Weighted Anderson clusters for the spin-(1, ½, 1, ½) Heisenberg chain of linked tetrahedra

Each cell n ∈ ℤ has spins aₙ, bₙ, cₙ and dₙ of lengths 1, ½, 1 and ½ (ħ = 1), and

H = Σₙ [aₙ·bₙ + aₙ·cₙ + aₙ·dₙ + bₙ·cₙ + bₙ·dₙ + cₙ·dₙ + dₙ·aₙ₊₁].

Bound the ground-state energy per cell, e, by sharing each coupling among its copies in a finite cluster, equally and then optimally.

Gaps come from the printed, rounded bounds.

If the translates of K add up to H, then e is at least K's lowest level. All bounds are verified and rounded outwards. On the consecutive sites a₁, b₁, c₁, d₁, a₂, b₂ (written a₁…b₂), equal shares give

K = (1/2) (a₁·b₁ + a₂·b₂) + a₁·c₁ + a₁·d₁ + b₁·c₁ + b₁·d₁ + c₁·d₁ + d₁·a₂.

The sectors of K begin at −3.9621 for total spin ½ (13 multiplets), −3.315 for 3/2 (17), −2.272 for 5/2 (12), −0.261 for 7/2 (5) and 3.75 for 9/2 (1). The lowest is a root of 16λ³ + 148λ² + 444λ + 431. So e ≥ −3.963.

The lowest multiplet has ⟨a₁·b₁⟩ = 0.50 and ⟨a₂·b₂⟩ = −0.97. To first order, moving part of a positive coupling to a copy with a higher mean raises the level. Optimizing and rounding gives

K = a₁·b₁ + a₁·c₁ + a₁·d₁ + b₁·c₁ + b₁·d₁ + c₁·d₁ + d₁·a₂.

The sectors of K begin at −3.25 for total spin ½, −3.25 for 3/2, −2.25 for 5/2, −0.25 for 7/2 and 3.75 for 9/2. So e ≥ −3.25. These shares leave b₂ out altogether.

Matrix-product states of bond dimension χ give e ≤ −2.774 (χ = 2), −3.047 (χ = 4), −3.076 (χ = 8) and −3.099 (χ = 16 to 48). For 10 of the 21 clusters tried, picked by their results, the table has the lower bound with equal shares, that level's total spin, and the bound with optimized shares. A gap is the distance to −3.099 as a fraction of |e| ≈ 3.099.

cluster | spins | states | equal shares | total spin | gap | optimized | gap | time
d₁…d₂ | 5 | 72 | −3.25 | degenerate | 4.9% | −3.25 | 4.9% | 0.02 s
d₁…a₃ | 6 | 216 | −3.201 | ½ | 3.3% | −3.201 | 3.3% | 0.01 s
c₁…a₃ | 7 | 648 | −3.734 | 3/2 | 20% | −3.201 | 3.3% | 0.04 s
d₁…c₃ | 8 | 1296 | −3.223 | 1 | 4.0% | −3.201 | 3.3% | 0.1 s
b₁…b₃ | 9 | 2592 | −4.247 | ½ | 37% | −3.199 | 3.2% | 0.3 s
d₁…d₃ | 9 | 2592 | −3.192 | degenerate | 3.0% | −3.143 | 1.4% | 0.1 s
a₁…a₃ | 9 | 3888 | −3.187 | degenerate | 2.8% | −3.146 | 1.5% | 0.3 s
c₁…c₃ | 9 | 3888 | −3.746 | 1 | 21% | −3.193 | 3.0% | 0.2 s
d₁…a₄ | 10 | 7776 | −3.159 | ½ | 1.9% | −3.138 | 1.3% | 0.7 s
d₁…b₄ | 11 | 15552 | −3.626 | 0 | 17% | −3.138 | 1.3% | 2 s

So −3.138 ≤ e ≤ −3.099. The lower bound comes from the row d₁…a₄, whose shares are listed below. The cluster b₁…b₃, which cuts a₁·b₁, a₁·c₁, a₁·d₁ on the left and a₃·c₃, a₃·d₃, b₃·c₃, b₃·d₃ on the right, leaves an optimized gap of 0.100, which is 2.3 times the 0.044 of d₁…d₃, which cuts a₁·d₁, b₁·d₁, c₁·d₁ on the left and d₃·a₄ on the right.

On d₁…a₄, the rounded shares below, listed from left to right, prove e ≥ −3.138. At the optimum, some state of the lowest level gives all copies of a term one mean. The means are uncertified.

term | copies' means at equal shares | new shares | common mean at the optimum | trial state
aₙ·bₙ | 0.33, 0.33 | 0.28, 0.72 | 0.326 | 0.329
aₙ·cₙ | −1.31, −1.32 | 0.28, 0.72 | −1.305 | −1.317
aₙ·dₙ | −0.55, −0.52 | 0.47, 0.53 | −0.515 | −0.371
bₙ·cₙ | −1.00, −1.00 | 0.27, 0.73 | −1.000 | −1.000
bₙ·dₙ | −0.06, −0.05 | 0.4, 0.6 | −0.052 | −0.040
cₙ·dₙ | 0.23, 0.21 | 0.4, 0.6 | 0.208 | 0.162
dₙ·aₙ₊₁ | −0.85, −0.72, −0.84 | 0.13, 0.69, 0.18 | −0.800 | −0.863

Periodic rings have the uncertified energies per cell −3.2001 for 2 cells (below [−3.138, −3.099]) and −3.1350 for 3 (inside).

With coupling J on dₙ·aₙ₊₁, the cluster a₁…b₂ has these rounded best shares. The upper bounds use χ ≤ 16.

J | equal-share bound | shares of aₙ·bₙ | e ≥ | e ≤
0.25 | −3.530 | 1, 0 | −2.785 | −2.766
0.5 | −3.624 | 1, 0 | −2.891 | −2.820
1.5 | −4.396 | 1, 0 | −3.69301 | −3.560
2 | −4.863 | 1, 0 | −4.165 | −4.043